A one-dimensional complex ABC with contact forces

The real line holds one particle A of mass 3 and charge −1, one particle B of mass 1 and charge −1 and one particle C of mass 3 and charge 6. H = Σpᵢ²/2mᵢ + Σgᵢⱼδ(xᵢ − xⱼ) over three pairs (ħ = 1), with the charges' products g(AB) = 1, g(AC) = −6 and g(BC) = −6. Is ABC stable, and where is the bottom E of its spectrum?

Decimal bounds, including those on the margin of stability, are rounded outwards (lower ones down, upper ones up). Percentages come from the printed bounds.

A pair of reduced mass μ has the cusp exp(−κ|x|), with κ = −μg: κ(AB) = −1 × 3/4 = −3/4, κ(AC) = 6 × 3/2 = 9 and κ(BC) = 6 × 3/4 = 9/2. So AC is bound at −½ × 9 × 6 = −27 and BC is bound at −½ × 9/2 × 6 = −27/2.

Hall–Post: the internal kinetic energy is the sum of the pairs' relative ones with weights (mᵢ + mⱼ)/7, and each weight divides that pair's energy. Dropping the AB repulsion leaves E ≥ −27/(6/7) − (27/2)/(4/7) = −441/8 = −55.1250.

Barta: E is at least the least Hψ/ψ of any positive ψ. The product ψ of the three cusps cancels every δ, and decays in each gap at the rate a = Σκ of the pairs spanning it. With vᵢ = −∂ᵢ ln ψ/mᵢ, the three orderings up to reflection have
ordering | a | v | Hψ/ψ = −Σ½mv² | probability
ABC | 33/4, 27/2 | −11/4, −21/4, 9/2 | −363/32 − 441/32 − 243/8 = −111/2 | 5/34
ACB | 33/4, 15/4 | −11/4, 3/2, 15/4 | −363/32 − 27/8 − 225/32 = −87/4 | 9/17
BAC | 15/4, 27/2 | −15/4, −13/4, 9/2 | −225/32 − 507/32 − 243/8 = −213/4 | 11/34
The least value, in ABC, proves E ≥ −111/2 = −55.5000. The probabilities go as 1/Πa, and averaging gives E ≤ −5019/136 ≤ −36.9044.

The v need not be a gradient. Squaring ∂ᵢ + mᵢvᵢ proves E ≥ −max Σ½mv² whenever the separation speeds of two neighbours, before and after their exchange, add up to at least −2g: −2 for AB, 12 for AC and 12 for BC. The optimum rounds to this, with v reversed and negated in mirror images.
ordering | v | Σ½mv²
ABC | −2.15, −4.72, 3.72 | 38.83055
ACB | −3.61, 1.81, 5.37 | 38.88075
BAC | −3.31, −2.74, 3.84 | 38.85785
In ACB, for instance, AC has 5.42 + 6.58 = 12 with CAB and CB has 3.56 + 8.44 = 12 with ABC. Hence E ≥ −38.88075.

For an upper bound, let the rate in a gap depend freely on the two groups that it separates: a = 9.2 for A–BC, 4.3 for B–AC and 12.6 for C–AB.
ordering | probability, rounded to sum to 1 | v | Σ½mv² | contacts Σga
ABC | 0.1647 | −46/15, −3.4, 4.2 | 46.35 | 9.2 − 75.6 = −66.4
ACB | 0.4828 | −46/15, 49/30, 4.3 | 27.35 | −55.2 − 25.8 = −81
BAC | 0.3525 | −4.3, −83/30, 4.2 | 47.19 | 4.3 − 75.6 = −71.3
The unrounded entries give E ≤ −37.7019, and sums of 3, 8 and 24 such functions give −37.8823, −38.0698 and −38.1150 (0.35 s).

Against E ≤ −38.1150, relative gaps are 45% for Hall–Post, 46% for Barta and 2.0% for the unrounded v, whose bound is −38.8619 (5 ms). Dropping the AB repulsion lowers that to −41.710. Uncertified, the optimum's multipliers (and the trial state) give probability 0.413 (0.457) to ACB, 0.388 (0.371) to BAC and 0.199 (0.172) to ABC, while ⟨δ⟩ is 2.57 (2.90) for AB, 8.94 (8.92) for AC and 4.44 (4.27) for BC.

Thresholds are −27 for B + AC, −27/2 for A + BC and 0 for C + AB. So ABC is stable, by at least 11.1150 and at most 11.8619, against B + AC.